Freezing one spin at a time: a lower bound for a 15-site piece of the square lattice in the Hubbard model

The sites, with one orbital each, lie on a square grid:

         1
     2   3
 4   5   6   7       8   9
10  11      12  13  14  15

The 17 nearest-neighbour bonds are 2–3, 4–5–6–7, 8–9, 10–11, 12–13–14–15, 1–3, 2–5, 3–6, 4–10, 5–11, 7–12, 8–14 and 9–15. The Hamiltonian is H = −t Σ hᵢⱼ + U Σ nᵢ↑nᵢ↓, where hᵢⱼ = Σσ (c†ᵢσ cⱼσ + h.c.) hops along a bond. Here t = 1 and U = 4, so energies are in units of t.

We bound E₀, the lowest energy of this finite lattice model with 14 electrons, from below using only 15×15 matrices.

Bounds are rounded outwards (lower ones down, upper ones up), unless marked “about”. Gaps and percentages come from the printed numbers.

The one-electron levels are ±2.566, ±2.189, ±1.699, ±1.414, ±0.725, ±0.457 and 0 (three times), so 14 free electrons leave an open shell, with two in the three orbitals at 0. Minimizing the one-body part and the interaction separately gives about −18.10. From above, the best determinant found, with Sᶻ = 1, gives −8.337 and a matrix-product state of bond dimension 200 gives E₀ ≤ −9.866, a correlation energy of 1.529.

Every multiplet has a state with seven electrons of each spin. Write H = H↑ + H↓, where H↑ has the up spins' one-body terms and half of the interaction. The down electrons don't move in H↑ (a Falicov–Kimball model), so its minimum is found by freezing them on seven sites, raising those by 2, and filling the lowest seven levels. H↓ has the same minimum. There are 6,435 patterns, in 3,465 symmetry classes, and all were bounded in interval arithmetic in 0.2 s. These are the lowest eight and the highest two. A bond is cut if just one of its ends holds a frozen electron.

frozen on | equivalent patterns | bonds cut | moving electrons there | energy ≥
{1, 4, 7, 8, 11, 13, 15} | 1 | 13 | 0.97 | −5.8544
{1, 2, 4, 6, 9, 11, 14} | 1 | 15 | 1.00 | −5.8020
{1, 2, 4, 6, 9, 11, 12} | 1 | 14 | 0.99 | −5.8008
{1, 2, 4, 6, 8, 11, 15} | 1 | 14 | 0.97 | −5.7831
{1, 2, 4, 9, 11, 12, 14} | 1 | 14 | 1.00 | −5.7800
{1, 2, 4, 8, 11, 13, 15} | 1 | 13 | 1.00 | −5.7726
{1, 2, 4, 6, 11, 12, 14} | 1 | 15 | 1.03 | −5.7421
{1, 2, 4, 6, 7, 11, 13} | 1 | 12 | 0.93 | −5.7296
{4, 6, 7, 8, 12, 13, 14} | 4 | 6 | 1.51 | −4.3033
{4, 5, 6, 7, 12, 13, 14} | 2 | 6 | 1.58 | −4.2900

With {1, 4, 7, 8, 11, 13, 15} frozen, the filled levels are −2.288, −1.408, −1.019, −0.783, −0.215, −0.141 and 0, and the next is 1.307. Before rounding, the filled levels add up to the table's first energy, so E₀ ≥ 2×(−5.8544) = −11.7088. That closes 78% of the distance from −18.10 to the upper bound and leaves 121% of the correlation energy.

Nothing yet makes the frozen and the moving electrons share one density, as the two spins do at Sᶻ = 0 in any multiplet. Adding Σ wᵢ(nᵢ↑ − nᵢ↓) to H↑ and subtracting it from H↓ leaves H unchanged, and keeps the halves mirror images. A moving electron now pays wᵢ and a frozen one −wᵢ. The table gives mean densities per spin and site for the pattern above, each rounded on its own, and tuned values of w, with w₁ = 0.

equivalent sites | frozen | moving | trial state | w
1 | 1 | 0.09 | 0.49 | 0
2 | 0 | 0.68 | 0.46 | 0.02
3 | 0 | 0.69 | 0.49 | 0.13
4, 11 | 1 | 0.13 | 0.49 | 0.01
5 | 0 | 0.67 | 0.47 | 0.1
6 | 0 | 0.72 | 0.42 | 0.08
7 | 1 | 0.18 | 0.44 | 0.1
8, 15 | 1 | 0.13 | 0.49 | 0.01
9 | 0 | 0.84 | 0.47 | 0.05
10 | 0 | 0.80 | 0.49 | 0.07
12 | 0 | 0.81 | 0.42 | 0.1
13 | 1 | 0.17 | 0.44 | 0.1
14 | 0 | 0.81 | 0.44 | 0.09

lowest patterns now | bonds cut | filled levels' sum ≥ | Σw over the pattern | energy ≥
{2, 4, 6, 9, 11, 12, 14} | 16 | −5.2325 | 0.36 | −5.5925
{3, 4, 7, 9, 11, 13, 14} | 14 | −5.1023 | 0.49 | −5.5923
{3, 4, 7, 9, 10, 13, 14} | 12 | −5.0421 | 0.55 | −5.5921
{5, 6, 8, 10, 12, 13, 15} | 13 | −5.1170 | 0.47 | −5.5870
{2, 5, 7, 9, 10, 13, 14} | 13 | −5.0568 | 0.53 | −5.5868
{1, 4, 7, 9, 11, 13, 14} | 12 | −5.2263 | 0.36 | −5.5863

So E₀ ≥ 2×(−5.5925) = −11.1850, and the gap shrinks by 28%, to 86% of the correlation energy. For other U and electron numbers N the same steps give:

U | N | a lowest pattern at w = 0 | bonds cut | E₀ ≥ | with tuned w | E₀ ≤ (determinant)
−4 | 14 | {3, 5, 7, 8, 10, 13, 15} | 17 | −38.399 | −38.105 | −35.490
0.5 | 14 | {1, 4, 7, 8, 11, 13, 15} | 13 | −16.922 | −16.799 | −16.582
2 | 14 | {1, 4, 7, 8, 11, 13, 15} | 13 | −14.145 | −13.773 | −12.240
8 | 14 | {1, 4, 7, 8, 11, 13, 15} | 13 | −9.016 | −8.362 | −5.222
16 | 14 | {1, 4, 7, 8, 11, 13, 15} | 13 | −6.827 | −6.335 | −3.637
4 | 8 | {1, 2, 8, 9} | 5 | −13.958 | −13.384 | −11.509
4 | 10 | {1, 2, 4, 8, 10} | 7 | −14.320 | −13.444 | −11.054
4 | 12 | {1, 2, 4, 8, 11, 15} | 11 | −13.390 | −12.576 | −9.858
4 | 16 | {2, 3, 5, 6, 9, 10, 12, 14} | 13 | −7.709 | −7.185 | −4.337
4 | 18 | {3, 5, 6, 7, 9, 10, 12, 13, 14} | 11 | −1.390 | −0.576 | 2.142
4 | 20 | {3, 4, 5, 6, 7, 8, 9, 12, 13, 14} | 7 | 5.680 | 6.556 | 8.946